Weighted clusters for the spin-1/2 Heisenberg model on the Shastry–Sutherland lattice, J = (1, 0.5)

Spins 1/2 sit on the infinite Shastry–Sutherland lattice (a square lattice with orthogonal diagonal dimers, equivalent to the tiling 3².4.3.4). Its 2D cell has four sites (A1 to A4), and A2(−1,0) is A2 shifted by (−1,0) cells. Each cell's ten bonds form two symmetry classes:
class 1, J₁ = 1: A1–A2, A1–A2(−1,0), A1–A3, A1–A3(0,1), A2–A4, A2–A4(0,1), A3–A4, A3–A4(−1,0) (making a connected net)
class 2, J₂ = 0.5: A1–A4(−1,1), A2–A3 (making dimers)
H = Σ J Sᵢ·Sⱼ counts each bond once, with ħ = 1. Bound the ground-state energy per site, e.

Bounds are rounded outwards (lower ones down, upper ones up), and a tiny safety margin can shift even round values. Unless stated otherwise, gaps and percentages come from the printed numbers.

Let c₁, c₂ be the means of ⟨S·S⟩ over each class. Then e = 2c₁ + 0.25 c₂. Adding angular momenta shows 4c₁ ≥ −3/2 on a four-arm star (A1, A2, A3, A2(−1,0), A3(0,1)) and 2c₁ + c₂ ≥ −3/4 on a triangle (A1, A2, A3). Multiplying by 0.375 and 0.25 and summing gives e ≥ −0.7500.

Any state bounds e from above. These repeat a unit along the given cell vectors, perhaps with commuting or disjoint gates on top, so that interval arithmetic can evaluate them on the infinite lattice.
optimized unit | repeated by | e ≤
four unentangled spins | (1,0) (0,1) | −0.4375 + 10⁻⁶
four spins with 10 commuting gates exp(−iθSᶻSᶻ), one a bond, in local axes | (1,0) (0,1) | −0.5860
one 16-site cluster | (2,0) (0,2) | −0.5748
one 16-site cluster joined by three 4-site gates | (2,0) (0,2) | −0.6126

For Anderson's cluster bound, spread one cell's total couplings, 8 for c₁ and 1 for c₂, over the matching terms in a cluster, to make an operator W. Averaged over its symmetry copies, ⟨W⟩ = 4e in the ground state, so e ≥ λ/4 for its lowest eigenvalue λ. The weights can be tuned, and other terms added with weights that cancel over equivalent places, since neither changes that average. These are six of 50 clusters tried with tuned weights, each the best trade-off of bound and simplicity in its size range, except III, picked as a weaker contrast:
I, A1 with four of its five neighbours: A1, A2, A3, A2(−1,0), A3(0,1)
II, a class-2 bond with its six neighbours: A1, A4(−1,1), A2(−1,0), A3(0,1), A2, A3, A2(−1,1), A3(−1,1)
III, a class-2 bond with four of its six neighbours and two further sites: A1, A4(−1,1), A2, A3, A2(−1,1), A3(−1,1), A4, A1(−1,1)
IV, A1 with its five neighbours and five further sites: A1, A4(−1,1), A2, A3, A4, A2(−1,0), A3(0,1), A4(−1,0), A4(0,1), A1(1,0), A1(0,−1)
V, A1 with its five neighbours and seven further sites: A1, A4(−1,1), A2, A3, A4, A2(−1,0), A3(0,1), A4(−1,0), A4(0,1), A1(1,0), A1(0,−1), A1(−1,0), A1(0,1)
VI, a triangle with its eight neighbours and three further sites: A1, A2, A3, A4, A4(−1,1), A1(1,−1), A2(−1,0), A3(0,1), A4(−1,0), A4(0,1), A1(1,0), A1(0,−1), A1(−1,0), A1(0,1)

The table has certified lower bounds on e, with the number of free weights in brackets. The gap is from a row's best bound to the best trial state's energy, relative to that energy's magnitude, 0.6126.
cluster | sites | bonds by class | equal weights | tuned weights | added pair terms | added four-site terms | gap | seconds
I | 5 | 4+1 | −0.6876 | −0.6876 (1) | none free | none free | 12% | <0.1
II | 8 | 8+3 | −0.6835 | −0.6774 (2) | none free | none free | 11% | 0.1
III | 8 | 8+3 | −0.9606 | −0.8345 (2) | none free | none free | 36% | 0.2
IV | 11 | 14+4 | −0.6978 | −0.6657 (8) | −0.6549 (19) | −0.6534 (156) | 6.7% | 22
V | 13 | 16+4 | −0.6693 | −0.6531 (9) | −0.6431 (28) | not run | 5.0% | 2
VI | 14 | 16+5 | −0.6990 | −0.6531 (10) | −0.6408 (33) | not run | 4.6% | 4
On VI, tuned weights close 53% of the gap from −0.6990 and added pair terms 14%. The 5 sites of I beat the 8 of III by 0.1469.

Number the sites of V from 1 to 13. Each row's terms share its weight evenly.
for | terms | equal weight | mean in a ground state of that W | tuned weight
c₁ | 1–3, 1–4 | 1 | −0.309 | 2.01
c₁ | 1–6, 1–7 | 1 | −0.300 | 1.968
c₁ | 2–6, 2–7 | 1 | −0.358 | 0.697
c₁ | 3–5, 4–5 | 1 | −0.349 | 0.69
c₁ | 3–9, 4–8 | 1 | −0.357 | 0.679
c₁ | 3–10, 4–11 | 1 | −0.425 | 0.753
c₁ | 6–8, 7–9 | 1 | −0.380 | 0.563
c₁ | 6–12, 7–13 | 1 | −0.404 | 0.64
c₂ | 1–2 | 0.25 | 0.222 | 0.324
c₂ | 3–4 | 0.25 | 0.153 | 0.221
c₂ | 8–11, 9–10 | 0.5 | 0.223 | 0.455
Equal weights let c₁ be −0.425 on 3–10 but −0.300 on the equivalent 1–6. Tuning gives these two terms the weights 0.38 and 0.98, and both means become −0.351 in a mixture of the tuned W's lowest states. For total Sᶻ = 1/2, 3/2, 5/2, 7/2, 9/2, W's lowest levels are −2.6129, −2.6122, −2.6122, −2.0288, −1.3140, and no other sector goes below the least of them. With these rounded weights, interval Cholesky factorization proves W ≥ −2.6130, so e ≥ −0.6533. The table's −0.6531 comes from a separate certificate, with the weights tuned to seven decimals.

That optimum still tells apart operators that the lattice makes equivalent. Added terms equalize the sets (a), (b) and (c) in turn, each the best of up to four tried, using nine of the 19 further free weights.
set | added terms | mean just before its turn | weight
(a) | S·S on 1–10, 1–11 | 0.166 | −0.593
(a) | S·S on 1–12, 1–13 | 0.178 | 0.111
(a) | S·S on 2–8, 2–9 | 0.224 | 0.249
(a) | S·S on 3–6, 4–7 | 0.186 | 0.029
(a) | S·S on 5–8, 5–9 | 0.224 | 0.204
(b) | S·S on 1–8, 1–9 | 0.201 | −0.281
(b) | S·S on 2–12, 2–13 | 0.227 | 0.286
(b) | S·S on 3–7, 4–6 | 0.205 | −0.231
(b) | S·S on 5–10, 5–11 | 0.235 | 0.226
(c) | S·S on 1–5 | 0.203 | −0.169
(c) | S·S on 6–7 | 0.207 | −0.129
(c) | S·S on 8–12, 9–13 | 0.233 | 0.298
The eleven earlier weights are now 1.734, 2.307, 0.965, 0.423, 0.335, 0.392, 0.858, 0.986, 0.347, 0.366, 0.287. With this rounding, W ≥ −2.5755, so e ≥ −0.6439, a gain of 0.0094. With unrounded weights, the three steps bring 56.9%, 26.6% and 16.5% of the gain. The table's −0.6431 comes from a separate certificate, with all 28 free weights tuned to seven decimals.

The best lower bound is the table's entry for VI with added pair terms, whose certificate isn't printed. So −0.6408 ≤ e ≤ −0.6126, which is 0.1751 to 0.2033 below the unentangled state's −0.4375. Diagonalizing 20 sites with periods (2,−1) (1,2) gives an uncertified −0.6383.
uncertified mean | optimum of cluster VI | best trial state | difference × coefficient in e
c₁ | −0.3448 | −0.3303 | 0.0290
c₂ | 0.1952 | 0.1917 | −0.0009
The last column adds up to 0.0281, which differs from cluster VI's gap of 0.0282 owing to rounding.

Retuning cluster V, without added terms, at other values of J₂ gives these bounds, beside its uncertified means:
J₂ | e ≥ | c₁ | c₂
−0.1 | −0.7158 | −0.35 | 0.22
0.1 | −0.6942 | −0.35 | 0.21
0.3 | −0.6732 | −0.35 | 0.21
0.7 | −0.6344 | −0.35 | 0.18
0.9 | −0.6181 | −0.34 | 0.14
1.3 | −0.6045 | −0.30 | −0.02
Used as a trial state at another J₂, the original ground state has energy e + (0.5 c₂)(J₂ − 0.5), which can't be below that row's bound. Since e ≤ −0.6126, J₂ = 1.3 gives c₂ ≥ (−0.6045 + 0.6126)/0.4 ≥ 0.020.